Finite-size gap criteria for a 5-state chain with a matrix-product ground state

On an infinite chain with the states |0⟩, |1⟩, |2⟩, |3⟩, |4⟩, Ω has amplitudes ⋯A(s₁)A(s₂)⋯, where
A(0) = [[1,0,0], [0,−2,0], [0,0,1]]
A(1) = [[0,1,0], [0,0,−2], [2,0,0]]
A(2) = [[1,0,0], [0,−1,0], [0,0,−2]]
A(3) = [[2,0,0], [0,2,0], [0,0,1]]
A(4) = [[0,0,2], [−1,0,0], [0,−2,0]]
In H = Σhᵢ, each h projects 2 adjacent sites on the kernel of their density matrix in Ω. Bound the bulk gap Δ.

All bounds are rounded outwards (lower ones down, upper ones up). The percentage width comes from the printed bounds, as does the percentage after “at least”, which is rounded down.

The entries of A(s₁)A(s₂) give the 2-site states that occur in Ω:
(1,1): |00⟩ + |02⟩ + 2|03⟩ − |14⟩ + |20⟩ + |22⟩ + 2|23⟩ + 2|30⟩ + 2|32⟩ + 4|33⟩ + 4|41⟩
(1,2): |01⟩ − 2|10⟩ − |12⟩ + 2|13⟩ + |21⟩ + 2|31⟩ − 4|44⟩
(1,3): 2|04⟩ − 2|11⟩ + 2|24⟩ + 4|34⟩ + 2|40⟩ − 4|42⟩ + 2|43⟩
(2,1): 2|04⟩ − 4|11⟩ + |24⟩ − 2|34⟩ − |40⟩ − |42⟩ − 2|43⟩
(2,2): 4|00⟩ + 2|02⟩ − 4|03⟩ + 4|14⟩ + 2|20⟩ + |22⟩ − 2|23⟩ − 4|30⟩ − 2|32⟩ + 4|33⟩ − |41⟩
(2,3): 4|01⟩ − 2|10⟩ + 4|12⟩ − 2|13⟩ + 2|21⟩ − 4|31⟩ − 2|44⟩
(3,1): 2|01⟩ + 2|10⟩ + 2|12⟩ + 4|13⟩ − 4|21⟩ + 2|31⟩ + 2|44⟩
(3,2): −2|04⟩ + 2|11⟩ + 4|24⟩ − 2|34⟩ + 4|40⟩ + 2|42⟩ − 4|43⟩
(3,3): |00⟩ − 2|02⟩ + |03⟩ + 4|14⟩ − 2|20⟩ + 4|22⟩ − 2|23⟩ + |30⟩ − 2|32⟩ + |33⟩ + 4|41⟩
They span 9 of 25 dimensions. Products of length 2 span all 3×3 matrices and 3 sites have exactly 9 zero-energy states. So on any longer stretch those differ only by their end indices, and Ω is the infinite chain's only one. The range of h is the orthogonal complement, spanned by these vectors:
|02⟩ − |20⟩; |03⟩ − |30⟩; |23⟩ − |32⟩; |00⟩ + |14⟩ + |23⟩ + |32⟩ − |33⟩; 2|00⟩ − |02⟩ − |14⟩ − |20⟩ + |22⟩ + |32⟩ − |41⟩; |00⟩ + |02⟩ + 2|03⟩ + |14⟩ − |22⟩ − |23⟩ + |30⟩ − |41⟩; |00⟩ − 2|02⟩ − |20⟩ − 2|22⟩ + |33⟩; |00⟩ + |02⟩ − |03⟩ − |14⟩ + |20⟩ − |32⟩ − 2|33⟩ + 2|41⟩
|01⟩ − |10⟩ − |12⟩ + |44⟩; |10⟩ − |12⟩ + 2|13⟩ + |21⟩ − 2|31⟩; 2|01⟩ + 2|10⟩ − |12⟩ − |13⟩ + |21⟩ + |31⟩; |10⟩ + |12⟩ + |13⟩ + 3|21⟩ + |31⟩ + |44⟩
|04⟩ + |11⟩ + |24⟩ − |40⟩; |04⟩ − |24⟩ + 2|34⟩ + |42⟩ − 2|43⟩; 2|04⟩ − |24⟩ − |34⟩ + 2|40⟩ + |42⟩ + |43⟩; |04⟩ − |11⟩ + |24⟩ + |34⟩ + 3|42⟩ + |43⟩

H² is H plus anticommutators, and only those of overlapping terms can be negative. Projectors obey {h₁,h₂} ≥ −c(h₁ + h₂), where c² is the largest eigenvalue x < 1 of h₁h₂. Its distinct blocks with such an x above 0:
On the 47 states connected to |000⟩ h₁ and h₂ have ranks 32 and 32; x = 0.791
On the 39 states connected to |001⟩ h₁ and h₂ have ranks 24 and 24; x = 0.654
So c ≤ 0.89: H² ≥ (1 − 2c)H has coefficient −0.78 and fails.

Finite-size criteria. Let εₘ be the least nonzero level of m consecutive terms. Here ε₃ ≥ 0.1553, so for weights wⱼ the translates of (Σwⱼhⱼ)² sum to at least ε₃(Σwⱼ)²H/3, by Cauchy–Schwarz. That sum counts the products of terms n apart with weight qₙ = Σwⱼwⱼ₊ₙ. Compared with q₁H², it lacks only products of commuting terms, which are ≥ 0, and h² = h bounds its excess.
Knabe's flat weights: w = (1, 1, 1), q = (3, 2, 1), so 2H² + H ≥ (3²/3)·0.1553H, which is empty unless ε₃ > 1/3.
Gosset and Mozgunov's j(m + 1 − j): w = (3, 4, 3), q = (34, 24, 9), so 24H² + 10H ≥ (10²/3)·0.1553H, which is empty unless ε₃ > 3/10.

The transfer map E(X) = ΣA(s)XA(s)ᵀ is [[6,1,4], [1,9,4], [4,4,6]] on X₁₁,X₂₂,X₃₃ and [[1,−2,−2], [2,2,−4], [2,−4,1]] on X₁₂,X₂₃,X₃₁ (likewise transposed). From (x³ − 4x² − 3x − 30)²(x³ − 21x² + 111x − 110) = 0 its top eigenvalue is λ = 13.25, with left eigenvector L = diag(1, 1.572, 1.419) and right R = diag(1, 1.572, 1.419). The next in modulus is 6.468, so the correlation length is 1.39.

One site has density matrix [[0.177,0,0.0263,−0.0807,0], [0,0.223,0,0,0], [0.0263,0,0.159,−0.0959,0], [−0.0807,0,−0.0959,0.219,0], [0,0,0,0,0.223]], whose diagonal entries add up to 1 before rounding. A single mode Σₓe^(ikx)(Oₓ − ⟨O⟩)Ω is orthogonal to Ω, so Δ is at most its energy f/S, where f and S are the Fourier sums over all x of ⟨O₀†HOₓ⟩ and of the connected Cₓ = ⟨O₀†Oₓ⟩. Cₓ and S come from unrounded values. The 9 best distinct bounds from the |s⟩⟨t|, with k the best multiple of π/2 or π/3 for each O:
O | ⟨O⟩ | C₀, C₁, C₂ | f | k | S | Δ ≤
|0⟩⟨3| | −0.0807 | 0.212, 0.0408, 0.0184 | 0.2875 + 0.02320 cos k | 0 | 0.3652 | 0.851
|1⟩⟨0| | 0 | 0.177, −0.0159, −0.00838 | 0.1878 − 0.04719 cos k | π/3 | 0.1722 | 0.954
|1⟩⟨2| | 0 | 0.159, 0.00511, 0.00934 | 0.1681 − 0.01752 cos k | 0 | 0.1985 | 0.759
|1⟩⟨3| | 0 | 0.219, 0.0369, 0.0125 | 0.235 − 0.0175 cos k | 0 | 0.337 | 0.646
|1⟩⟨4| | 0 | 0.223, 0.0191, −0.00409 | 0.2448 − 0.02207 cos k | 0 | 0.2524 | 0.883
|3⟩⟨0| | −0.0807 | 0.171, 0.0408, 0.0184 | 0.2134 + 0.03580 cos k | 0 | 0.3239 | 0.770
|3⟩⟨1| | 0 | 0.223, 0.0369, 0.0125 | 0.277 + 0.00735 cos k | 0 | 0.341 | 0.834
|3⟩⟨2| | −0.0959 | 0.149, 0.0136, 0.00450 | 0.209 + 0.00321 cos k | 0 | 0.193 | 1.10
|3⟩⟨3| | 0.219 | 0.171, 0.0119, 0.00161 | 0.256 − 0.0345 cos k | 0 | 0.199 | 1.12
Optimizing a plane wave of one tensor B that replaces the A's on 1, 2, 3 sites (36, 180, 900 parameters, 4 s) gives Δ ≤ 0.158, 0.135, 0.133 at k = 0.

The lower bounds from each length follow, but no length makes a finite-size criterion positive. A semidefinite program also finds a γ for which H² − γH splits into positive m-term pieces and positive distant products, so Δ ≥ γ.
m | largest matrix | εₘ ≥ | unknowns in the program | γ | seconds
2 | 47 | 0.1107 | 56 | fails (≈ −0.51) | 0.04
3 | 219 | 0.1553 | 2322 | 0.0946 | 5

So 0.0946 ≤ Δ ≤ 0.133, a width of 29% of the upper bound. The level ε₃ exceeds Δ by at least 16%.